Do 5pσ and 5gσ cross in FHe¹⁰⁺?

An electron in ℝ³ has H = −½Δ − 9/r_A − 2/r_B in atomic units, with A and B fixed R apart. In ξ = (r_A+r_B)/R and η = (r_B−r_A)/R, the level 5pσ has axial angular momentum m = 0, 3 nodes in ξ and one node in η, and 5gσ has m = 0, no node in ξ and 4 nodes in η (the names are those of the united atom). Are their energies E(R) ever equal?

Bounds are rounded outwards (lower ones down, upper ones up). The column "apart by at least" and the percentage come from the printed bounds.

5pσ starts from charge 11's 5p as −121/50 − 2.323R². 4sσ and 5pσ never cross, so at large R they end at −81/32 (n = 4 on A) and −81/50 (n = 5 on A), 5pσ with parabolic numbers n₁ = 3, n₂ = 1. There it is about −81/50 − 2/R + 10/(3R²).
5gσ starts from charge 11's 5g as −121/50 − 0.05029R². 1sσ, 2pσ, 3dσ, 4fσ and 5gσ never cross, so at large R they end at −81/2 (n = 1 on A), −81/8 (n = 2 on A), −9/2 (n = 3 on A), −81/32 (n = 4 on A) and −2 (n = 1 on B), 5gσ with parabolic numbers n₁ = 0, n₂ = 0. There it is about −2 − 9/R.
These series put 5pσ lower at small R and 5gσ lower at large R.

With E = −2p²/R², 2r_Ar_B(H−E) is the sum of X = −∂(ξ²−1)∂ + p²(ξ²−1) − 11Rξ on ξ > 1 and Y = −∂(1−η²)∂ + p²(1−η²) − 7Rη on |η| < 1. 5pσ pairs X's fourth eigenvalue α with Y's second β, and 5gσ the lowest with the fifth. As α + β grows with p and vanishes at the level, a level is above a trial energy exactly when its α + β > 0 there. On Laguerre and Legendre series, X and Y are diagonal plus a sum of squares. Dropping the squares beyond a cut gives exact floors under α and β, and zeroing the coefficients beyond it gives ceilings.
At R = 0.4 and p = 0.443, 5pσ has α ≤ −2.62 and β ≤ 2.56, so α + β ≤ −0.06; 5gσ has α ≥ −19.93 and β ≥ 20.14, so α + β ≥ 0.21. So 5pσ < −2(0.443/0.4)² < 5gσ.
At R = 0.7 and p = 0.77, 5pσ has α ≥ −2.8 and β ≥ 3.0, so α + β ≥ 0.2; 5gσ has α ≤ −20.67 and β ≤ 20.45, so α + β ≤ −0.22. So 5gσ < −2(0.77/0.7)² < 5pσ.
Hence they cross between 0.4 and 0.7. At 0.7, cuts at N Laguerre and L Legendre terms give:
N | L | 5gσ | 5pσ | apart by at least | time
5 | 6 | [−2.49, −2.44] | [−3.16, −2.37] | overlap | 10 ms
6 | 6 | [−2.49, −2.44] | [−2.81, −2.37] | overlap | 10 ms
7 | 6 | [−2.49, −2.44] | [−2.54, −2.37] | overlap | 10 ms
8 | 6 | [−2.483, −2.443] | [−2.373, −2.372] | 0.07 | 10 ms
8 | 8 | [−2.4458, −2.4456] | [−2.3729, −2.3728] | 0.0727 | 10 ms

Bisecting [0.4, 0.7], with cuts that enclose each level to 1/30 of their difference before rounding:
R | 5pσ | 5gσ | lower | N, L (each the larger of the two levels')
0.5 | [−2.4413, −2.4410] | [−2.4329, −2.4328] | 5pσ | 10, 8
0.6 | [−2.408, −2.406] | [−2.440, −2.438] | 5gσ | 9, 7
0.55 | [−2.425, −2.423] | [−2.436, −2.435] | 5gσ | 10, 8
0.52 | [−2.43422, −2.43421] | [−2.43391, −2.43390] | 5pσ | 10, 8
0.54 | [−2.4274, −2.4273] | [−2.4351, −2.4350] | 5gσ | 10, 8
0.53 | [−2.4308, −2.4307] | [−2.4345, −2.4344] | 5gσ | 10, 8
0.525 | [−2.4326, −2.4324] | [−2.4342, −2.4341] | 5gσ | 10, 8
0.522 | [−2.43353, −2.43352] | [−2.43402, −2.43401] | 5gσ | 10, 8
0.521 | [−2.433869, −2.433868] | [−2.433961, −2.433960] | 5gσ | 10, 9
A crossing lies in [0.52, 0.521], a range of 0.19%. The product RE falls as R grows, by the virial theorem, so the energy there is between 0.521×(−2.4339)/0.52 ≥ −2.4386 and 0.52×(−2.4342)/0.521 ≤ −2.4295, using long cuts for 5pσ's floor at 0.521 and its ceiling at 0.52.

There, uncertified, 5pσ has kinetic energy 2.26, ⟨ξ⟩ = 3.97 and ⟨η⟩ = −0.13 in its eigenfunctions of X and Y, and 5gσ has 2.46, 7.80 and −0.05, so the slopes differ by 0.20/0.520 ≈ 0.38. Both have m = 0, yet the non-crossing rule fails, because α is a further conserved quantity: about −2.77 for 5pσ and −20.2 for 5gσ.

Since RE falls, on a stretch [x, y] the difference 5pσ − 5gσ is at least (y × 5pσ's floor at y − x × 5gσ's ceiling at x)/y:
on [1.108, 1.2], (1.108×2.48 − 1.2×2.25)/1.2 ≥ 0.0398;
on [1.032, 1.108], (1.032×2.47 − 1.108×2.27)/1.108 ≥ 0.0305;
on [0.969, 1.032], (0.969×2.47 − 1.032×2.28)/1.032 ≥ 0.0392;
on [0.917, 0.969], (0.917×2.46 − 0.969×2.3)/0.969 ≥ 0.0279;
on [0.873, 0.917], (0.873×2.46 − 0.917×2.31)/0.917 ≥ 0.0319;
on [0.835, 0.873], (0.835×2.45 − 0.873×2.33)/0.873 ≥ 0.0133;
on [0.802, 0.835], (0.802×2.45 − 0.835×2.34)/0.835 ≥ 0.0131;
on [0.7, 0.708], (0.7×2.445 − 0.708×2.371)/0.708 ≥ 0.0463.
With 4 more such stretches, not shown, that excludes a crossing from 0.7 to 1.2.